Onsager's bound for Db³²⁺

In atomic units and in the continuum, 73 electrons around a fixed charge 105 have H = Σ (pᵢ²/2 − 105/rᵢ) + Σ 1/rᵢⱼ, with 2628 pairs. Bound the lowest energy E.

Final and intermediate bounds are rounded outwards (lower ones down, upper ones up), with their coefficients rounded in the safe direction. Gaps and percentages come from the printed numbers.

1. Bare shells. The repulsion is positive and can be dropped. The levels −11025/(2n²), with 2n² places each, fill as 2, 8, 18, 32, 13, so E ≥ −(11025/2)·(2 + 8/4 + 18/9 + 32/16 + 13/25) = −93933/2 ≥ −46970.

2. Screened shells. Let v = δ/(e^(δr) − 1). Lowering the centrifugal 1/r² to v² + δv makes −105v solvable (Eckart), with levels −(105/n − nδ/2)²/2 for all ℓ < n. Once n²δ ≥ 210 a level counts as 0, which is higher. Their filled sum is at least
S = −(105 − δ/2)² − 4(105/2 − δ)² − 9(35 − 3δ/2)² − 16(105/4 − 2δ)² = −44100 + 3150δ − 177δ²/2, if δ ≥ 8.4, which unbinds n = 5 and leaves 13 of the 73 at zero energy.
A cloud with potential Q(1/r − v) turns p²/2 − 105/r into Q/105 of the screened operator plus 1 − Q/105 of the bare one, and each is filled separately.

3. Onsager's inequality. The kernel (1 − e^(−μr))/r < 1/r is positive definite, and completing its square about a potential u(r)/r with u(0) = 0 gives Σ 1/rᵢⱼ ≥ Σ u(rᵢ)/rᵢ − ½∫(u′² + u″²/μ²)dr − 73μ/2. For u = Q(1 − rv) the integral term is Q²(δ + δ³/(5μ²))(15 − π²)/36, and (15 − π²)/36 < 1/7. The best μ/δ is near (4Q²/2555)^(1/3). Here and below, the rows show the best Q from a scan of integers, and a few others.
Q = 36, μ = 1.3δ: E ≥ (12/35)S − (23/35)·46970 − (1296/7 + 1296/(35·1.3²) + 73·1.3/2)δ ≥ −45990 + 825.4δ − 30.35δ², at least −40390 for δ = 14.
Q = 54, μ = 1.7δ: E ≥ (18/35)S − (17/35)·46970 − (2916/7 + 2916/(35·1.7²) + 73·1.7/2)δ ≥ −45500 + 1112δ − 45.52δ², at least −38720 for δ = 12.
Q = 73, μ = 2δ: E ≥ (73/105)S − (32/105)·46970 − (5329/7 + 5329/(35·2²) + 73·2/2)δ ≥ −44980 + 1317δ − 61.53δ², at least −37940 for δ = 11.
Q = 82, μ = 2.2δ: E ≥ (82/105)S − (23/105)·46970 − (6724/7 + 6724/(35·2.2²) + 73·2.2/2)δ ≥ −44730 + 1379δ − 69.12δ², at least −37860 for δ = 10.

4. A trial state. For this bound, take the filling 1s² 2p⁶ 2s² 3d¹⁰ 3s² 3p⁶ 4f¹⁴ 4s² 4p⁶ 4d¹⁰ 5g¹³, which needn't be the atom's own. Average over determinants and drop exchange. By Newton's theorem each pair repels by at most ⟨1/r⟩ of its later member, so each subshell sees a point charge Z* and can be hydrogenic. Within a nodeless one there is a further factor 1 − C(4n, 2n)/16ⁿ, at most 5/8 for 1s, 0.73 for 2p, 0.78 for 3d, 0.81 for 4f and 0.83 for 5g. Some combination of hydrogenic 3d and 4d is orthogonal to the 3d already chosen, and serves as 4d with energy at most −Z*²/32; likewise for 2s, 3s, 3p, 4s and 4p.
1s²: Z* = 105 − 5/16 = 104.6875, energy −2·104.6875²/2 ≤ −10959
2p⁶: Z* = 105 − 2 − 2.5·0.73 = 101.175, energy −6·101.175²/8 ≤ −7677
2s²: Z* = 105 − 8 − 0.5 = 96.5, energy −2·96.5²/8 ≤ −2328
3d¹⁰: Z* = 105 − 10 − 4.5·0.78 = 91.49, energy −10·91.49²/18 ≤ −4650
3s²: Z* = 105 − 20 − 0.5 = 84.5, energy −2·84.5²/18 ≤ −793
3p⁶: Z* = 105 − 22 − 2.5 = 80.5, energy −6·80.5²/18 ≤ −2160
4f¹⁴: Z* = 105 − 28 − 6.5·0.81 = 71.735, energy −14·71.735²/32 ≤ −2251
4s²: Z* = 105 − 42 − 0.5 = 62.5, energy −2·62.5²/32 ≤ −244
4p⁶: Z* = 105 − 44 − 2.5 = 58.5, energy −6·58.5²/32 ≤ −641
4d¹⁰: Z* = 105 − 50 − 4.5 = 50.5, energy −10·50.5²/32 ≤ −796
5g¹³: Z* = 105 − 60 − 6·0.83 = 40.02, energy −13·40.02²/50 ≤ −416
The sum is −32915, and rounding up, E ≤ −32910.

Result: −37860 ≤ E ≤ −32910. Relative to the trial state's total binding, 32910, the gaps are 42.7% (no repulsion) and 15.0% (Onsager). Screening with Q = 82 closes 64.8% of the first gap.

Uncertified slack: at Q = 82 and δ = 10 the true one-particle levels are 1s² −5112, 2s² −1007, 2p⁶ −1001, 3s² −290, 3p⁶ −284, 3d¹⁰ −271, 4s² −86, 4p⁶ −81, 4d¹⁰ −72, 4f¹⁴ −56, 5s² −31, 5p⁶ −29, 5d⁵ −24. They sum to about −25756, against (82/105)S − (23/105)·46970 ≈ −27040, so step 2 loses 1284. A numerical mean field with exchange gives −34682, which is 1772 below the trial bound. That leaves 1894 of the gap 4950 to Onsager's step and that estimate's own error.

Second case. Onsager's bound for Nh⁴⁰⁺. 73 electrons around a fixed charge 113 have H = Σ (pᵢ²/2 − 113/rᵢ) + Σ 1/rᵢⱼ, with 2628 pairs.

1. Bare shells. The levels −12769/(2n²), with 2n² places each, fill as 2, 8, 18, 32, 13, so E ≥ −(12769/2)·(2 + 8/4 + 18/9 + 32/16 + 13/25) ≥ −54400.

2. Screened shells. Their filled sum is at least
S = −(113 − δ/2)² − 4(113/2 − δ)² − 9(113/3 − 3δ/2)² − 16(113/4 − 2δ)² = −51076 + 3390δ − 177δ²/2, if δ ≥ 9.04, which unbinds n = 5 and leaves 13 of the 73 at zero energy.

3. Onsager's inequality. The kernel (1 − e^(−μr))/r < 1/r is positive definite, and completing its square about a potential u(r)/r with u(0) = 0 gives Σ 1/rᵢⱼ ≥ Σ u(rᵢ)/rᵢ − ½∫(u′² + u″²/μ²)dr − 73μ/2. The best μ/δ is near (4Q²/2555)^(1/3).
Q = 36, μ = 1.3δ: E ≥ (36/113)S − (77/113)·54400 − (1296/7 + 1296/(35·1.3²) + 73·1.3/2)δ ≥ −53350 + 825.4δ − 28.20δ², at least −47320 for δ = 15.
Q = 54, μ = 1.7δ: E ≥ (54/113)S − (59/113)·54400 − (2916/7 + 2916/(35·1.7²) + 73·1.7/2)δ ≥ −52820 + 1112δ − 42.30δ², at least −45520 for δ = 13.
Q = 73, μ = 2δ: E ≥ (73/113)S − (40/113)·54400 − (5329/7 + 5329/(35·2²) + 73·2/2)δ ≥ −52260 + 1317δ − 57.18δ², at least −44690 for δ = 12.
Q = 82, μ = 2.2δ: E ≥ (82/113)S − (31/113)·54400 − (6724/7 + 6724/(35·2.2²) + 73·2.2/2)δ ≥ −51990 + 1379δ − 64.23δ², at least −44600 for δ = 11.

4. A trial state.
1s²: Z* = 113 − 5/16 = 112.6875, energy −2·112.6875²/2 ≤ −12698
2p⁶: Z* = 113 − 2 − 2.5·0.73 = 109.175, energy −6·109.175²/8 ≤ −8939
2s²: Z* = 113 − 8 − 0.5 = 104.5, energy −2·104.5²/8 ≤ −2730
3d¹⁰: Z* = 113 − 10 − 4.5·0.78 = 99.49, energy −10·99.49²/18 ≤ −5499
3s²: Z* = 113 − 20 − 0.5 = 92.5, energy −2·92.5²/18 ≤ −950
3p⁶: Z* = 113 − 22 − 2.5 = 88.5, energy −6·88.5²/18 ≤ −2610
4f¹⁴: Z* = 113 − 28 − 6.5·0.81 = 79.735, energy −14·79.735²/32 ≤ −2781
4s²: Z* = 113 − 42 − 0.5 = 70.5, energy −2·70.5²/32 ≤ −310
4p⁶: Z* = 113 − 44 − 2.5 = 66.5, energy −6·66.5²/32 ≤ −829
4d¹⁰: Z* = 113 − 50 − 4.5 = 58.5, energy −10·58.5²/32 ≤ −1069
5g¹³: Z* = 113 − 60 − 6·0.83 = 48.02, energy −13·48.02²/50 ≤ −599
The sum is −39014, and rounding up, E ≤ −39010.

Result: −44600 ≤ E ≤ −39010. Relative to the trial state's total binding, 39010, the gaps are 39.5% (no repulsion) and 14.3% (Onsager). Screening with Q = 82 closes 63.7% of the first gap.

Uncertified slack: at Q = 82 and δ = 11 the true one-particle levels are 1s² −5944, 2s² −1189, 2p⁶ −1182, 3s² −356, 3p⁶ −349, 3d¹⁰ −336, 4s² −117, 4p⁶ −112, 4d¹⁰ −101, 4f¹⁴ −83, 5s² −48, 5p⁶ −45, 5d⁵ −39. They sum to about −31163, against (82/113)S − (31/113)·54400 ≈ −32699, so step 2 loses 1536. A numerical mean field with exchange gives −41023, which is 2013 below the trial bound. That leaves 2041 of the gap 5590 to Onsager's step and that estimate's own error.